Quantum energy of scalar vibrations on the square lattice with two types of bond at T = 1/4

The infinite square lattice has sites A and B in each cell (r₁,r₂). With a bare letter meaning cell 0, the bonds of type 1 are the translates of A–A(0,1), A–B and A–B(−1,0); those of type 2 are the translates of B–B(0,1). Each site has one displacement u, with mass 1 and a pinning energy (1/2)u². Bonds have energy ½κ(u − u′)², with κ = 1 on type 1 and 2 on type 2. With ħ and Boltzmann's constant 1, bound W, the excess of the quantum over the classical mean energy per mode.

Bounds are rounded outwards (lower ones down, upper ones up), and the gaps between them come from the printed numbers.

W is the mean of g = T(y coth y − 1), y = 2√x, over the eigenvalues x = ω² of D, the matrix of force constants. As a sum of 2Tx/(x + ν²) over Matsubara frequencies ν, g(x) has derivatives of alternating sign. The absolute entries of D map the site weights (1, 2) to (11, 24), at most 12 times as much, so x ≤ 12, and pinning gives x ≥ 1.

Summing the squares in a row of Dᵏ gives the diagonal of D²ᵏ.
At A, D²: 5² + 4×1² = 29; D⁴: 29² + 2×12² + 2×10² + 4×3² + 4×1² = 1369; D⁶: 189² + 2×126² + 2×86² + 4×55² + 2×17² + 2×15² + 4×7² + 4×4² + 4×1² = 95657; D⁸: 1369² + 2×1308² + 2×744² + 4×741² + 2×220² + 2×176² + 4×174² + 4×92² + 2×24² + 2×20² + 4×15² + 4×11² + 4×6² + 4×1² = 8916481.
At B, D²: 7² + 2×2² + 2×1² = 59; D⁴: 59² + 2×28² + 2×12² + 2×4² + 4×3² + 2×1² = 5407; D⁶: 549² + 2×328² + 2×126² + 2×84² + 4×55² + 2×19² + 2×8² + 4×7² + 4×5² + 2×1² = 575681; D⁸: 5407² + 2×3672² + 2×1308² + 2×1274² + 4×741² + 2×280² + 2×224² + 4×174² + 4×128² + 2×24² + 4×17² + 2×16² + 4×15² + 4×6² + 2×1² = 65514679.

For k = 0, 1, …, the moments mₖ = ⟨xᵏ⟩ begin 1, 6, 44, 369, 3388, 33051, 335669, 3502092. The means of (12 − x)xᵏ begin 6, 28, 159, 1040, 7605, 60943. Those of (x − 1)xᵏ begin 5, 38, 325, 3019, 29663, 302618, and with both factors 22, 131, 881, 6565.

A Gauss, Radau or Lobatto rule replaces the spectrum by a few weighted nodes with the same moments up to order K, fixing none, one or both ends of x's range as nodes. The others are the roots of a polynomial that is orthogonal under the weight which vanishes at those ends. The rule integrates a Hermite interpolant of g, whose remainder has one sign, so rules with a node at 1 give lower bounds and the others upper bounds.
K = 1: Lobatto gives (6/11) g(1) + (5/11) g(12) ≈ 0.1465 + 0.6737, so W ≥ 0.820.
   Gauss gives g(6), so W ≤ 0.975.
K = 2: Radau gives (8/33) g(1) + (25/33) g(38/5) ≈ 0.065 + 0.855, so W ≥ 0.920.
   Radau gives (9/11) g(14/3) + (2/11) g(12) ≈ 0.680 + 0.269, so W ≤ 0.949.
K = 3: Lobatto gives (170/1199) g(1) + 0.7345 g(131/22) + (181/1463) g(12) ≈ 0.03809 + 0.71264 + 0.18336, so W ≥ 0.9340.
   Gauss, from the roots of 8x² − 105x + 278, gives 0.5975 g(3.679) + 0.4025 g(9.446) ≈ 0.4242 + 0.5179, so W ≤ 0.9421.
K = 4: Radau, from the roots of 181x² − 2745x + 9097, gives (591/6533) g(1) + 0.638239 g(4.89209) + 0.271297 g(10.2737) ≈ 0.02430 + 0.54647 + 0.36697, so W ≥ 0.9377.
   Radau, from the roots of 170x² − 1788x + 3839, gives 0.421276 g(3.00652) + 0.492610 g(7.51113) + (591/6863) g(12) ≈ 0.26062 + 0.55191 + 0.12763, so W ≤ 0.9402.
K = 5: Lobatto, from the roots of 2221x² − 29019x + 83854, gives 0.06967796 g(1) + 0.544415 g(4.31402) + 0.3229957 g(8.75172) + 0.06291171 g(12) ≈ 0.018719 + 0.429556 + 0.397022 + 0.093239, so W ≥ 0.93853.
   Gauss, from the roots of 197x³ − 3750x² + 20309x − 29547, gives 0.257578 g(2.34557) + 0.538759 g(5.95861) + 0.2036630 g(10.73136) ≈ 0.133713 + 0.522948 + 0.282673, so W ≤ 0.93934.
K = 6: Radau, from the roots of 12791x³ − 270922x² + 1734767x − 3297505, gives 0.049203 g(1) + 0.36692 g(3.4877) + 0.41048 g(6.7622) + 0.173395 g(10.9308) ≈ 0.01322 + 0.25128 + 0.43112 + 0.24329, so W ≥ 0.93891.
   Radau, from the roots of 14577x³ − 251710x² + 1231713x − 1604359, gives 0.2012 g(2.081) + 0.531871 g(5.41124) + 0.22463 g(9.7758) + 0.04228 g(12) ≈ 0.09573 + 0.48577 + 0.29501 + 0.06266, so W ≤ 0.93917.

Gaps are relative to the last row's midpoint, W ≈ 0.939, and some odd K are skipped.
K | W ≥ | W ≤ | gap/W
6 | 0.93891 | 0.93917 | 0.028%
7 | 0.938996 | 0.939082 | 0.0092%
8 | 0.939030 | 0.939059 | 0.0031%
10 | 0.9390439 | 0.9390472 | 0.00035%
12 | 0.93904538 | 0.93904576 | 4.0×10⁻⁵%
These rules and 20 exact moments took 0.07 s. The Wigner–Kirkwood series begins 2 − 176/45 + 1312/105 − 30976/675 ≈ −35.31, with growing terms. Over a range of T, K = 8 gives:
T | W ≥ | W ≤
1 | 0.448839 | 0.448840
1/2 | 0.718719 | 0.718720
1/4 | 0.939030 | 0.939059
1/8 | 1.06284 | 1.06295
1/16 | 1.12533 | 1.12545

Taking diagonal elements on B alone, with moments 1, 7, 59, 549, 5407, 55153, …, bounds its kinetic energy per coordinate: 0.64150984 ≤ ⟨p²/2m⟩ ≤ 0.64151004, where classically it is 1/8.